Bazley's bounds for a two-electron quantum dot

Two electrons in ℝ² have H = ½(p₁² + p₂² + r₁² + r₂²) + V in oscillator units, with V = 0.5/r at distance r. In effective atomic units that is ω = 4. E is the lowest level with relative angular momentum 1 (a triplet) and an unexcited centre of mass.

Bounds are rounded outwards (lower ones down, upper ones up). Gaps and other percentages come from the printed numbers.

Write the state as f(r) times the free r exp(−r²/4). On f, H = 3 + K + V, and means ⟨…⟩ have the weight r³ exp(−r²/2). Here Krᵏ = k rᵏ − k(k + 2) rᵏ⁻², so Kr² = −8 + 2r² and Kr⁴ = −24r² + 4r⁴. ⟨Krᵏ⟩ = 0 and ⟨r⟩ = μ = (3/2)√(π/2) ≈ 1.879971 give ⟨r⁻¹⟩ = (1/3)μ, ⟨r²⟩ = 4, ⟨r³⟩ = 5μ, ⟨r⁴⟩ = 24, ⟨r⁵⟩ = 35μ, ⟨r⁶⟩ = 192, ⟨r⁷⟩ = 315μ, ⟨r⁸⟩ = 1920 and ⟨r⁹⟩ = 3465μ.

K has eigenfunctions f₀ = 1, f₁ = 1 − (1/4)r² and f₂ = 1 − (1/2)r² + (1/24)r⁴, at 0, 2 and 4, and ⟨f₁²⟩ = ⟨1 − (1/2)r² + (1/16)r⁴⟩ = 1 − 2 + 3/2 = 1/2 and ⟨f₂²⟩ = ⟨1 − r² + (1/3)r⁴ − (1/24)r⁶ + (1/576)r⁸⟩ = 1 − 4 + 8 − 8 + 10/3 = 1/3. If P projects on the first n, Schwarz's inequality gives Bazley's V ≥ P(PV⁻¹P)⁻¹P. K plus this smaller operator is an n × n matrix with all other levels untouched, so its levels are lower bounds. V⁻¹ = r/0.5 needs
⟨f₀|r|f₀⟩ = ⟨r⟩ = μ
⟨f₀|r|f₁⟩ = ⟨r − (1/4)r³⟩ = μ − (5/4)μ = −(1/4)μ
⟨f₁|r|f₁⟩ = ⟨r − (1/2)r³ + (1/16)r⁵⟩ = μ − (5/2)μ + (35/16)μ = (11/16)μ
⟨f₀|r|f₂⟩ = ⟨r − (1/2)r³ + (1/24)r⁵⟩ = μ − (5/2)μ + (35/24)μ = −(1/24)μ
⟨f₁|r|f₂⟩ = ⟨r − (3/4)r³ + (1/6)r⁵ − (1/96)r⁷⟩ = μ − (15/4)μ + (35/6)μ − (105/32)μ = −(19/96)μ
⟨f₂|r|f₂⟩ = ⟨r − r³ + (1/3)r⁵ − (1/24)r⁷ + (1/576)r⁹⟩ = μ − 5μ + (35/3)μ − (105/8)μ + (385/64)μ = (107/192)μ.
Normalized, V⁻¹ ≈ [[3.760, −1.329, −0.2714], [−1.329, 5.170, −1.823], [−0.2714, −1.823, 6.286]], which is inverted before rounding.
n = 1 gives the level 0.5/(μ) ≈ 0.266 < 2, so E − 3 ≥ 0.265.
For n = 2, inverting and adding K gives [[0.2926, 0.0752], [0.0752, 2.2128]], with lowest eigenvalue 1.2527 − √(0.9601² + 0.0752²) ≈ 0.290 < 4, so E − 3 ≥ 0.289.
For n = 3, inverting and adding K gives [[0.301, 0.091, 0.039], [0.091, 2.243, 0.074], [0.039, 0.074, 4.182]], with lowest eigenvalue 0.296 < 6, so E − 3 ≥ 0.296.

From above, ⟨1/r − (1/4)r⟩ = (1/3)μ − (1/4)μ = (1/12)μ and ⟨1/r − (1/2)r + (1/16)r³⟩ = (1/3)μ − (1/2)μ + (5/16)μ = (7/48)μ give the Ritz matrix [[0.313, 0.111], [0.111, 2.274]], with lowest eigenvalue 1.2935 − √(0.9805² + 0.111²) ≈ 0.307. Here are the bounds on E − 3, with gaps relative to V's shift of this level, about 0.305.
n | lower | upper | gap
1 | 0.265 | 0.314 | 16%
2 | 0.289 | 0.308 | 6.2%
4 | 0.2995 | 0.3059 | 2.1%
8 | 0.3033 | 0.3056 | 0.75%
16 | 0.30470 | 0.30550 | 0.26%
32 | 0.30520 | 0.30548 | 0.092%
The last step divides the gap by 0.26/0.092 ≈ 2.8 ≈ 2^1.5, and 98% of the rest is the lower bound's, measured from the middle of the final enclosure. Even functions miss the cusp f′(0)/f(0) = 1/6. Inner projections and Rayleigh–Ritz on 6 powers of r, odd ones included (20 ms), give 0.305474404 ≤ E − 3 ≤ 0.305474454. Altogether 3.305474404 ≤ E ≤ 3.305474454.